Stretching zero-point energy of 1,1,2-trichlorodisilane

Consider the 7 bonds of 1,1,2-trichlorodisilane (SMILES Cl[SiH2][SiH](Cl)Cl), with the dihedral H–Si–Si–Cl near 55°, leaving out all other motion: 1 is Si–Cl (2.076 Å, a = 1.51 Å⁻¹); 2 is Si–Si (2.350 Å, a = 1.22 Å⁻¹); 3 is Si–Cl (2.086 Å, a = 1.49 Å⁻¹); 4 is Si–Cl (2.083 Å, a = 1.51 Å⁻¹); 5 is Si–H (1.484 Å, a = 1.5 Å⁻¹); 6 is Si–H (1.487 Å, a = 1.48 Å⁻¹); 7 is Si–H (1.489 Å, a = 1.48 Å⁻¹). With Δrᵢ a bond's extension and aᵢ its Morse parameter, let xᵢ = aᵢΔrᵢ ∈ ℝ, pᵢ = −i∂/∂xᵢ and yᵢ = 1 − exp(−xᵢ). Wilson's kinetic matrix and B3LYP/def2-SVP force constants, rounded and without couplings under 0.4%, give symmetric matrices g and f. In cm⁻¹, H = p·gp + y·fy, with

p·gp = 2.47(p₁² + p₄²) + 1.79p₂² + 2.41p₃² + 39p₅² + 38(p₆² + p₇²) − 0.73(p₁p₂ + p₂p₆) − 0.94p₁p₄ − 0.84p₁p₅ − 0.7p₂p₃ − 0.64p₂p₄ − 0.92p₂p₅ − 0.75p₂p₇ − 0.88p₃p₆ − 0.86p₃p₇ − 0.85p₄p₅ − 0.9p₆p₇,
y·fy = 31400y₁² + 28500y₂² + 32000y₃² + 30800y₄² + 32600y₅² + 33300y₆² + 33000y₇² + 870y₁y₂ + 1100y₁y₃ + 2800y₁y₄ + 590y₁y₅ + 420y₁y₆ + 1200y₂y₃ + 920y₂y₄ + 310y₂y₆ + 390y₂y₇ + 990y₃y₄ + 520y₃y₅ + 780y₃y₆ + 800y₃y₇ + 560y₄y₅ + 450y₄y₆ + 430(y₄y₇ + y₆y₇).

Bound its lowest eigenvalue E. All claims are about this model, not about experiment.

Bounds, including any figure marked "at least", are rounded outwards (lower ones down, upper ones up); within lower bounds, ε and d·η/2 are rounded up, and the bonds' energies down. The percentages below come from the printed numbers.

Uncoupled, each bond would be a Morse oscillator with energy √(gᵢᵢfᵢᵢ) − gᵢᵢ/4, in all 277.875 + 225.418 + 277.102 + 275.201 + 1117.814 + 1115.400 + 1110.321 = 4399.131. Since |2gᵢⱼpᵢpⱼ| ≤ ε(gᵢᵢpᵢ² + gⱼⱼpⱼ²) for ε = |gᵢⱼ|/√(gᵢᵢgⱼⱼ), and likewise for f, paying for the cross terms leaves the shares (0.592, 0.357, 0.74, 0.612, 0.857, 0.897, 0.897) of the gᵢᵢ and (0.904, 0.936, 0.912, 0.898, 0.972, 0.96, 0.966) of the fᵢᵢ. So E ≥ 203.36 + 130.4 + 227.69 + 204.09 + 1020.76 + 1035.34 + 1033.87 = 3855.51, and with one quantum in bond 2 the next level is at least 4115.36.

Completing a square with any vector field F(x) gives p·gp ≥ div F − F·g⁻¹F. Take F = N(y − η) for a matrix N with diagonal d, so that div F = Σdᵢ(1 − yᵢ), and put η = f⁻¹d/2. What remains is a quadratic form, and

E ≥ tr N − d·η/2 whenever f − Nᵀg⁻¹N ⪰ 0.

For N = diag(218.7, 129.3, 237.4, 221.2, 1086, 1098.5, 1092.1) that matrix has the pivots 10300, 17300, 7400, 7390, 937, 868, 8.76, and E ≥ 4083.2 − 28.05. The choice N = √(gf) makes the matrix vanish. Its trace is half the sum of the harmonic frequencies 400.1, 524.8, 572.9, 591.5, 2236.4, 2252.5, 2255.1, which before their rounding is at least 4416.653. It has d = (275.03, 221.27, 276.03, 272.55, 1127.39, 1124.74, 1119.66) and η = (0.00383, 0.00348, 0.00357, 0.00375, 0.0172, 0.0167, 0.0168), whose unrounded values give d·η/2 ≤ 30.372.

From above, take the product of exp(−bᵢ(1 − mᵢ)xᵢ + bᵢyᵢ), with b = (112.7, 126.2, 115.2, 111.7, 28.91, 29.6, 29.47) and means ⟨y⟩ = m = (0.00388, 0.00356, 0.00359, 0.0038, 0.0172, 0.0167, 0.0168). Its energy is 2184.51 (kinetic) + 2184.73 (variances) + 30.50 (m·fm). Ritz's method multiplies it by polynomials in y. Each distance below is to the best opposite bound, 4386.281 or 4386.306, relative to the anharmonic correction 30.372.

method | bound | distance | time
N diagonal | ≥ 4055.15 | 1090% | 30 ms
N on bonds that meet (31 entries) | ≥ 4378.3 | 26% | 50 ms
N full (49 entries) | ≥ 4386.281 | 0.082% | 30 ms
degree 0 (1 function) | ≤ 4399.8 | 45% | 60 ms
degree 2 (36 functions) | ≤ 4386.71 | 1.4% | 60 ms
degree 4 (330 functions) | ≤ 4386.318 | 0.12% | 90 ms
degree 6 (1716 functions) | ≤ 4386.306 | 0.082% | 100 ms
degree 8 (6435 functions) | ≤ 4386.306 | 0.082% | 400 ms

Temple's inequality cannot start, since 4115.36 is 271 below the trial energy. So 4386.281 ≤ E ≤ 4386.306 for 1,1,2-trichlorodisilane, and the uncoupled value is too high by at least 12.

Forcing some entries of N to zero, and maximizing its trace again, shows what the 5 kinds of pair with the largest |NᵢⱼNⱼᵢ| are worth; the loss is the fall in the lower bound. Couplings are relative to the geometric mean of the diagonal, and the correlation of the y's is the Ritz state's.

pairs | bonds | in g | in f | correlation | loss
(1,2) | Si–Cl, Si–Si | −0.174 | 0.015 | −0.099 | 42
(1,4) | Si–Cl, Si–Cl | −0.190 | 0.045 | −0.122 | 42
(2,3) | Si–Si, Si–Cl | −0.169 | 0.020 | −0.096 | 37
(2,4) | Si–Si, Si–Cl | −0.152 | 0.016 | −0.089 | 37
(2,5) | Si–Si, Si–H | −0.055 | 0 | −0.021 | 25

For other masses, recalculate the full N, and the Ritz value at degree 8 with b and m adapted to the new g. A deuteron on bond 5 makes g₅₅ = 20.2 and 4074.073 ≤ E ≤ 4074.098. A deuteron on bond 6 makes g₆₆ = 19.69 and 4075.151 ≤ E ≤ 4075.175. A deuteron on bond 7 makes g₇₇ = 19.69 and 4076.576 ≤ E ≤ 4076.601. In this model deuterium therefore prefers bond 5 (Si–H), by at least 1.0 cm⁻¹.

Gaps and ratios use the printed bounds unless stated. Intermediate decimals and uncertified values are each rounded from full precision. The final lower bound is that of the full N, kept to eight decimals.